Spin conditions in density-matrix bounds: LiBH with B–H at 1.8 Å, (3e, 6o)

The model geometry is linear, with these bond lengths in Å: Li–B 2.07; B–H 1.22. From there B–H is set to 1.8 Å, the pieces moving rigidly. H is the Coulomb Hamiltonian of 3 electrons in the 6 natural orbitals of a ²B₂ CASSCF/def2-SVP solution, with 3 inner orbitals (3 a₁) kept full. This finite model is defined by its integrals in double precision, and its lower bounds say nothing about the continuum.

Orbitals (C2v labels; main atomic weights; outer means beyond the valence shells):
1 (a₁): σ(B–H); H 1s 55%, B 2p 36%
2 (b₂): B 2pπ
3 (a₁): σ*(B–H); H 1s 44%, B 2p 42%
4 (a₁): outer σ
5 (b₂): partly outer B pπ
6 (b₁): outer π

The determinant Φ with occupations |210000⟩ and unpaired spins up lies at −32.5030 hartree. E is H's lowest doublet eigenvalue, in millihartree (mEh) from there, and −E will be called the correlation energy. How much does each way of imposing the spin tighten the lower bound, and can the bounds order the doublet and the quartet of this H?

Energy bounds are rounded outwards (lower ones down, upper ones up). The gaps and percentages that follow come from the printed numbers, and are rounded up where marked ≤.

⟨H⟩ is linear in the one- and two-electron density matrices (the moments), so its minimum under conditions that every state obeys is a lower bound, here certified in interval arithmetic. The minimizing moments are called the optimum. With annihilators a, occupations n = a†a and their total N, ⟨B†B⟩ ≥ 0 for any linear combination B of monomials aa (D), a†a† (Q) or a†a (G). For aaa (T1) or a†aa (T2), the three-electron terms cancel in ⟨B†B + BB†⟩ ≥ 0. T2′ is ⟨B†B + CC†⟩ ≥ 0, where C is of type a†aa and B adds single annihilators to it.

Full CI (22 ²B₂ functions) gives a state Ψ with the leading weights |210000⟩ 0.954, |012000⟩ 0.033, |111000⟩ 0.0051, |101010⟩ 0.0030, |010200⟩ 0.0023, |100110⟩ 0.0012 and occupations 1.917, 0.996, 0.075, 0.006, 0.004, 0.002. Ψ proves E ≤ −39.886 and is numerically exact, so a lower bound's gap to that is its own slack. The lowest quartet (⁴B₂, led by |111000⟩ 0.990, |110100⟩ 0.0052) is at most 170.495.

With only ⟨X(N − 3)⟩ = 0, for X = 1 or a†a, every spin is admitted. ⟨X(S_z − 1/2)⟩ = 0 admits every S ≥ 1/2. ⟨S²⟩ = 3/4 can also be put on spin-averaged moments. One can also fix ⟨S²⟩ together with any S_z of the doublet. In the top component, S_z = 1/2, which is Ψ's and has 2 ↑ and 1 ↓ electrons, ⟨S₋S₊⟩ = 3/4 − 1/2×3/2 = 0, so ⟨XS₊⟩ = 0 as well.

Lower bounds on E, with gaps over the correlation energy:
imposed | moments | DQG | DQG+T1 | DQG+T1+T2′ | seconds | ⟨S²⟩ at DQG
no spin | 135 | −41.419 (3.8%) | −40.870 (2.5%) | −39.896 (0.025%) | 0.2/0.2/0.7 | 0.77
S², averaged | 135 | −41.336 (3.6%) | −40.789 (2.3%) | −39.896 (0.025%) | 0.1/0.2/0.7 | 0.75
S_z = 1/2 alone | 314 | −40.054 (0.42%) | −39.961 (0.19%) | −39.887 (≤ 0.0026%) | 0.3/0.5/1.9 | 0.75
S², S_z = 1/2, S₊ | 314 | −40.047 (0.40%) | −39.950 (0.16%) | −39.887 (≤ 0.0026%) | 0.3/0.4/1.8 | 0.75

The top component closes 89% of the averaged DQG gap.

Even in the top component, the DQG optimum violates T1, for example on orbitals 1 [σ(B–H)], 2 [B 2pπ], 3 [σ*(B–H)], 4 [outer σ] and 5 [partly outer B pπ]. Take B₁ = a₅↑a₄↑a₃↓, B₂ = a₅↑a₃↓a₃↑, B₃ = a₂↑a₁↓a₁↑ and B₄ = a₃↓a₂↑a₁↑, with {B₁†, B₃} = {B₂†, B₃} = 0 (braces are anticommutators).
rounded mean of | Ψ | DQG
{B₁†, B₁} = n₃↓n₄↑n₅↑ + (1−n₃↓)(1−n₄↑)(1−n₅↑) = 1 − n₃↓ − n₄↑ − n₅↑ + n₃↓n₄↑ + n₃↓n₅↑ + n₄↑n₅↑ | 0.95962 | 0.95930
{B₂†, B₂} = n₃↑n₃↓n₅↑ + (1−n₃↑)(1−n₃↓)(1−n₅↑) | 0.95746 | 0.95733
{B₃†, B₃} = n₁↑n₁↓n₂↑ + (1−n₁↑)(1−n₁↓)(1−n₂↑) | 0.95412 | 0.95405
{B₄†, B₄} = n₁↑n₂↑n₃↓ + (1−n₁↑)(1−n₂↑)(1−n₃↓) | 0.00226 | 0.00221
{B₁†, B₂} = −[n₃↓n₅↑ − (1−n₃↓)(1−n₅↑)]a†₄↑a₃↑ = (1 − n₃↓ − n₅↑)a†₄↑a₃↑ | −0.00061 | −0.00069
{B₁†, B₄} = [n₃↓ + (1−n₃↓)]a†₄↑a†₅↑a₂↑a₁↑ = a†₄↑a†₅↑a₂↑a₁↑ | −0.02416 | −0.02494
{B₂†, B₄} = −[n₃↓ + (1−n₃↓)]a†₃↑a†₅↑a₂↑a₁↑ = −a†₃↑a†₅↑a₂↑a₁↑ | 0.02824 | 0.03053
{B₃†, B₄} = −[n₁↑n₂↑ − (1−n₁↑)(1−n₂↑)]a†₁↓a₃↓ = (1 − n₁↑ − n₂↑)a†₁↓a₃↓ | −0.02745 | −0.02671
For B = B₁ − B₂ + B₃ + 31B₄, the last column gives ⟨B†B + BB†⟩ = 0.95930 + 0.95733 + 0.95405 + 961×0.00221 + 2×0.00069 − 62×0.02494 − 62×0.03053 − 62×0.02671 = −0.09929, against 0.09358 in Ψ. Alone, this 4×4 block gives E ≥ −40.039, closing 5.0% of the gap.

There too, the DQG optimum violates T2, for example on orbitals 1 [σ(B–H)], 2 [B 2pπ], 3 [σ*(B–H)] and 5 [partly outer B pπ]. Take B₁ = a†₃↓a₂↑a₁↑, B₂ = a†₃↓a₅↑a₁↑ and B₃ = a†₃↓a₅↑a₃↑.
rounded mean of | Ψ | DQG
{B₁†, B₁} = n₁↑n₂↑(1−n₃↓) + (1−n₁↑)(1−n₂↑)n₃↓ = n₃↓ + n₁↑n₂↑ − n₁↑n₃↓ − n₂↑n₃↓ | 0.95411 | 0.95404
{B₂†, B₂} = n₁↑(1−n₃↓)n₅↑ + (1−n₁↑)n₃↓(1−n₅↑) | 0.03373 | 0.03390
{B₃†, B₃} = n₃↑(1−n₃↓)n₅↑ + (1−n₃↑)n₃↓(1−n₅↑) | 0.00165 | 0.00147
{B₁†, B₂} = [n₁↑(1−n₃↓) − (1−n₁↑)n₃↓]a†₂↑a₅↑ = (n₁↑ − n₃↓)a†₂↑a₅↑ | −0.00202 | −0.00150
{B₁†, B₃} = [(1−n₃↓) + n₃↓]a†₁↑a†₂↑a₅↑a₃↑ = a†₁↑a†₂↑a₅↑a₃↑ | −0.02824 | −0.03053
{B₂†, B₃} = [(1−n₃↓)n₅↑ − n₃↓(1−n₅↑)]a†₁↑a₃↑ = −(n₃↓ − n₅↑)a†₁↑a₃↑ | 0.00528 | 0.00513
For B = B₁ − 4B₂ + 24B₃, the last column gives ⟨B†B + BB†⟩ = 0.95404 + 16×0.03390 + 576×0.00147 + 8×0.00150 − 48×0.03053 − 192×0.00513 = −0.09524, against 0.09107 in Ψ. Alone, this 3×3 block gives E ≥ −40.020, closing 17% of the gap.

With averaged moments, the DQG optimum violates T1, for example on orbitals 1 [σ(B–H)], 2 [B 2pπ] and 3 [σ*(B–H)]. Take B₁ = a₃↓a₃↑a₂↑ and B₂ = a₃↑a₂↓a₁↑.
rounded mean of | averaged Ψ | DQG
{B₁†, B₁} = n₂↑n₃↑n₃↓ + (1−n₂↑)(1−n₃↑)(1−n₃↓) = 1 − n₂↑ − n₃↑ − n₃↓ + n₂↑n₃↑ + n₂↑n₃↓ + n₃↑n₃↓ | 0.4964 | 0.4983
{B₂†, B₂} = n₁↑n₂↓n₃↑ + (1−n₁↑)(1−n₂↓)(1−n₃↑) | 0.0058 | 0.0030
{B₁†, B₂} = −[n₃↑ + (1−n₃↑)]a†₂↑a†₃↓a₂↓a₁↑ = −a†₂↑a†₃↓a₂↓a₁↑ | −0.0337 | −0.0461
In the last column the cross term's size exceeds the Cauchy–Schwarz limit √(0.4983×0.0030) = 0.0387. For B = B₁ + 9B₂, ⟨B†B + BB†⟩ = 0.4983 + 81×0.0030 − 18×0.0461 = −0.0885, against 0.3596 in the averaged Ψ.

The quartet is bounded with averaged moments and ⟨S²⟩ = 15/4. With the top component's bounds and the two trial energies, that encloses its height above the doublet.
conditions | quartet ≥ | at least | at most
DQG | 170.494 | 170.494 − (−39.886) = 210.380 | 170.495 − (−40.047) = 210.542
DQG+T1 | 170.494 | 170.494 − (−39.886) = 210.380 | 170.495 − (−39.950) = 210.445
DQG+T1+T2′ | 170.494 | 170.494 − (−39.886) = 210.380 | 170.495 − (−39.887) = 210.382
DQG proves that the doublet is the lower of the two in these orbitals, and the last rung pins the splitting to a width of 0.002, or 0.00095% of the trial energies' difference.